Exactly solvable pieces for the SU(3) Heisenberg model on the line graph of the martini lattice, J = (1/4, 1/4, 1)

SU(3) spins, each with three colours, sit on the infinite line graph of the martini lattice (a site on each of its bonds, with two sites joined if those bonds meet). Its 2D cell has six sites (A1 to A3, B1 to B3), and A2(1,−1) is A2 shifted by (1,−1) cells. Each cell's twelve bonds form three symmetry classes:
class 1, J₁ = 1/4: A1–B1, A1–B2, A2–B1, A2–B3, A3–B2, A3–B3 (making hexagons)
class 2, J₂ = 1/4: B1–B2, B1–B3, B2–B3 (making triangles)
class 3, J₃ = 1: A1–A2(1,−1), A1–A3(0,−1), A2–A3(−1,0) (making triangles)
H = Σ J Pᵢⱼ counts each bond once, and Pᵢⱼ swaps two sites' colours. Bound the ground-state energy per site, e.

Decimal bounds are rounded outwards (lower ones down, upper ones up). Gaps and percentages come from the printed numbers.

Let pₖ be the mean of ⟨P⟩ over class k. The classes have 1, 1/2 and 1/2 bonds per site, so e = (1/4)p₁ + (1/8)p₂ + (1/2)p₃. An operator inequality on a small piece, averaged over its symmetry copies, constrains p₁, p₂ and p₃ in any state. Minimizing e under such constraints gives a lower bound. A piece's sites are numbered as listed. The sum C of all swaps within a set equals Σ (column − row) over the boxes of its Young diagram, which has at most three rows, and subsets' diagrams combine by the Littlewood–Richardson rule. Diagrams are given by row lengths, in the order of the C terms.

Single bonds allow −1 ≤ p₁, p₂, p₃ ≤ 1, so e ≥ −7/8, with the optimum p = (−1, −1, −1).

Stars.
(a) On the three-arm star {A1, B1, A3(0,−1), A2(1,−1)}, P₁₂+P₁₃+P₁₄ = C(1…4) − C(2…4) has minimum −2, at [2,1,1] [2,1] (C = −2, 0), and next −1, at [3,1] [3] (C = 2, 3). Its bonds 1–2 (class 1) and 1–3, 1–4 (class 3) give p₁ + 2p₃ ≥ −2, which the last optimum's −3 violates.
By p₂ ≥ −1 and (a), e = (1/8)p₂ + (1/4)(p₁ + 2p₃) ≥ −1/8 − 1/2 = −5/8, now at p = (0, −1, −1).

Simplices gain nothing, as p = (0, −1, −1) still satisfies all 3 inequalities kept for these pieces, which aren't listed here.

Complete multipartite pieces.
(b) On the square {A1, B3, B1, B2} (opposite corners first), P₁₃+P₁₄+P₂₃+P₂₄ = C(1…4) − C(3,4) − C(1,2) has minimum −2, at [2,1,1] [2] [1,1] (C = −2, 1, −1) and [2,2] [2] [2] (C = 0, 1, 1), up to swapping like groups of sites, and next 0, for example at [2,1,1] [1,1] [1,1] (C = −2, −1, −1). Its bonds 1–3, 1–4 (class 1) and 2–3, 2–4 (class 2) give 2p₁ + 2p₂ ≥ −2, which the last optimum's −2 just meets.
They gain nothing, as p = (0, −1, −1) still satisfies the one inequality kept for these pieces.

Pieces with weighted inner bonds.
(c) On the triangle {A1, B1, B2}, 2(P₁₂+P₁₃) − P₂₃ = 2C(1…3) − 3C(2,3) has minimum −3, at [1³] [1,1] (C = −3, −1) and [2,1] [2] (C = 0, 1), and next 3, for example at [2,1] [1,1] (C = 0, −1). Its bonds 1–2, 1–3 (class 1) and 2–3 (class 2), counted with their weights, give 4p₁ − p₂ ≥ −3, which the last optimum's 1 satisfies.
They gain nothing, as p = (0, −1, −1) still satisfies all 20 inequalities kept for these pieces. The others aren't listed here.

Trial states give upper bounds.
A group of n sites, antisymmetrized in n colours, has P = −1 inside. Between groups of n and m sites with s colours in common, ⟨P⟩ = s/(nm).
Colour {A1, A3(0,−1), A2(1,−1)} with 1,2,3 and {B1, B2, B3} with 1,2,3, and repeat in every cell. Then p₁ = 1/3, p₂ = −1 and p₃ = −1, so e ≤ −13/24 < −0.5416.
Random colours have e = 7/24, and the trial state gains 5/6 on that.

Each row keeps the pieces above it, except in the last column. Gaps run from the exact fractions above to the −13/24 of the trial state, relative to that gain.
pieces added | inequalities kept for these pieces (the strongest for each left side) | e ≥ | gap | e ≥ from these and single bonds
single bonds | 6 | −0.8750 | 40% | −0.8750
stars | 9 | −0.6250 | 10% | −0.6250
simplices | 3 | −0.6250 | 10% | −0.8750
complete multipartite pieces | 1 | −0.6250 | 10% | −0.7500
pieces with weighted inner bonds | 20 | −0.6250 | 10% | −0.7500
The last column also rests on:
  4p₁ + 5p₂ ≥ −5, from weights 3 (2–3, 2–4) and 1 (1–2, 1–3, 1–4) on the braced square {B1, B2, A1, B3}
  for complete multipartite pieces, e = (1/8)p₁ + (1/2)p₃ + (1/16)(2p₁ + 2p₂) ≥ −1/8 − 1/2 − 1/8 = −3/4
  for pieces with weighted inner bonds, e = (1/2)p₃ + (1/32)(4p₁ − p₂) + (1/32)(4p₁ + 5p₂) ≥ −1/2 − 3/32 − 5/32 = −3/4
Of the inequalities kept in all rows together, 29 aren't printed above, as no bound in the table needs them.

So −0.6250 ≤ e ≤ −0.5416. The trial state leaves slack 0 in p₂ ≥ −1 and 1/3 in (a). Multiplied by 1/8 and 1/4, that is 0% and 100% of the gap of 1/12. With e ≤ −13/24, single bonds and the lettered inequalities force −0.667 ≤ p₁ ≤ 0.334; p₂ ≤ −0.333; p₃ ≤ −0.666. Separable pairs have p₂ ≥ 0 and p₃ ≥ 0, so there are entangled bonds in classes 2 and 3.

Varying J₁ alone also uses:
  2p₁ + 2p₃ ≥ −2, from equal weights on the four-arm star {A1, B1, B2, A3(0,−1), A2(1,−1)}
The bound is then a broken line:
J₁ | optimal p | e ≥
0 to 5/8 | (0, −1, −1) | −5/8
5/8 to 2 | (−4/5, −1/5, −1/5) | −1/8 − (4/5)J₁